Weighted Anderson clusters for a spin-½ Heisenberg strip with two sites, two hexagons and one octagon per cell

Each cell n ∈ ℤ has spins aₙ and bₙ of length ½ (ħ = 1), and

H = Σₙ [aₙ·bₙ + aₙ·bₙ₊₁ + bₙ·aₙ₊₂].

Bound the ground-state energy per cell, e, by sharing each coupling among its copies in a finite cluster, equally and then optimally.

Gaps and percentage ranges come from the printed, rounded bounds, and the ranges are rounded outwards (lower ends down, upper ends up).

If the translates of K add up to H, then e is at least K's lowest level. All bounds are verified and rounded outwards. On the consecutive sites a₁, b₁, a₂, b₂, a₃ (written a₁…a₃), equal shares give

K = (1/2) (a₁·b₁ + a₂·b₂) + a₁·b₂ + b₁·a₃.

The sectors of K begin at −1.588 for total spin ½ (5 multiplets), −0.624 for 3/2 (4) and 0.75 for 5/2 (1). So e ≥ −1.588.

On a₁…a₄, equal shares give

K = (1/3) (a₁·b₁ + a₂·b₂ + a₃·b₃) + (1/2) (a₁·b₂ + a₂·b₃ + b₁·a₃ + b₂·a₄).

The sectors of K begin at −1.3531 for total spin ½ (14 multiplets), −0.941 for 3/2 (14), −0.210 for 5/2 (6) and 0.75 for 7/2 (1). So e ≥ −1.354.

The lowest multiplet has ⟨a₁·b₁⟩ = −0.30, ⟨a₂·b₂⟩ = −0.20 and ⟨a₃·b₃⟩ = −0.24; ⟨a₁·b₂⟩ = −0.43 and ⟨a₂·b₃⟩ = −0.66; ⟨b₁·a₃⟩ = −0.62 and ⟨b₂·a₄⟩ = −0.51. To first order, moving part of a positive coupling to a copy with a higher mean raises the level. Optimizing and rounding gives

K = a₂·b₂ + a₁·b₂ + b₂·a₄.

The sectors of K begin at −1.25 for total spin ½, −1.25 for 3/2, −1.25 for 5/2 and 0.75 for 7/2. So e ≥ −1.25. These shares leave b₁, a₃ and b₃ out altogether. This cluster's −1.245 in the table below uses the shares before rounding.

Matrix-product states of bond dimension χ give e ≤ −0.946 (χ = 2), −1.037 (χ = 4), −1.089 (χ = 8), −1.101 (χ = 16), −1.104 (χ = 32) and −1.105 (χ = 48). For 11 of the 20 clusters tried, picked by their results, the table has the lower bound with equal shares, that level's total spin, and the bound with optimized shares. A gap is the distance to −1.105 as a fraction of |e| ≈ 1.105.

cluster | spins | states | equal shares | total spin | gap | optimized | gap | time
a₁…a₃ | 5 | 32 | −1.588 | ½ | 44% | −1.576 | 43% | 0.01 s
a₁…b₃ | 6 | 64 | −1.568 | 0 | 42% | −1.565 | 42% | 0.02 s
a₁…a₄ | 7 | 128 | −1.354 | ½ | 23% | −1.245 | 13% | 0.06 s
b₁…a₅ | 8 | 256 | −1.298 | 0 | 17% | −1.229 | 11% | 0.08 s
a₁…a₅ | 9 | 512 | −1.254 | ½ | 13% | −1.209 | 9.4% | 0.1 s
b₁…a₆ | 10 | 1024 | −1.265 | 0 | 14% | −1.192 | 7.9% | 0.4 s
a₁…a₆ | 11 | 2048 | −1.222 | ½ | 11% | −1.172 | 6.1% | 0.5 s
b₁…a₇ | 12 | 4096 | −1.221 | 0 | 10% | −1.167 | 5.6% | 2 s
a₁…a₇ | 13 | 8192 | −1.199 | ½ | 8.5% | −1.151 | 4.2% | 2 s
a₁…b₇ | 14 | 16384 | −1.199 | 0 | 8.5% | −1.149 | 4.0% | 9 s
b₁…a₈ | 14 | 16384 | −1.200 | 0 | 8.6% | −1.147 | 3.8% | 12 s

So −1.147 ≤ e ≤ −1.105. The lower bound comes from the row b₁…a₈, whose shares are listed below. Optimized, b₁…a₆ already beats the −1.199 of 14 spins with equal shares. On a₁…a₆ optimizing gains 0.050. With the rest kept equal, reweighting aₙ·bₙ alone recovers 35% of the unrounded gain; aₙ·bₙ₊₁ alone, 18%; bₙ·aₙ₊₂ alone, 22% (separate gains need not add up).

On b₁…a₈, the rounded shares below, listed from left to right, prove e ≥ −1.147. At the optimum, some state of the lowest level gives all copies of a term one mean. The means are uncertified.

term | copies' means at equal shares | new shares | common mean at the optimum | trial state
aₙ·bₙ | −0.48, −0.27, −0.35, −0.35, −0.27, −0.48 | 0.02, 0.21, 0.27, 0.27, 0.21, 0.02 | −0.369 | −0.394
aₙ·bₙ₊₁ | −0.44, −0.34, −0.39, −0.34, −0.44 | 0.11, 0.28, 0.22, 0.28, 0.11 | −0.386 | −0.373
bₙ·aₙ₊₂ | −0.55, −0.39, −0.38, −0.38, −0.39, −0.55 | 0.1, 0.12, 0.28, 0.28, 0.12, 0.1 | −0.392 | −0.339

The classical energy is −0.75, so fluctuations deepen it by 47.3 to 53.0%. Linear spin-wave theory gives −1.0760, above [−1.147, −1.105].

With coupling J on bₙ·aₙ₊₂, the cluster a₁…a₄ has these rounded best shares. The upper bounds use χ ≤ 16.

J | equal-share bound | shares of aₙ·bₙ | aₙ·bₙ₊₁ | bₙ·aₙ₊₂ | e ≥ | e ≤
0.25 | −1.017 | 0.1, 0.7, 0.2 | 0.6, 0.4 | 0, 0.25 | −0.973 | −0.919
0.5 | −1.107 | 0.1, 0.8, 0.1 | 0.7, 0.3 | 0, 0.5 | −1.052 | −0.966
1.5 | −1.658 | 0, 1, 0 | 1, 0 | 0, 1.5 | −1.492 | −1.311
2 | −1.993 | 0, 1, 0 | 1, 0 | 0, 2 | −1.781 | −1.614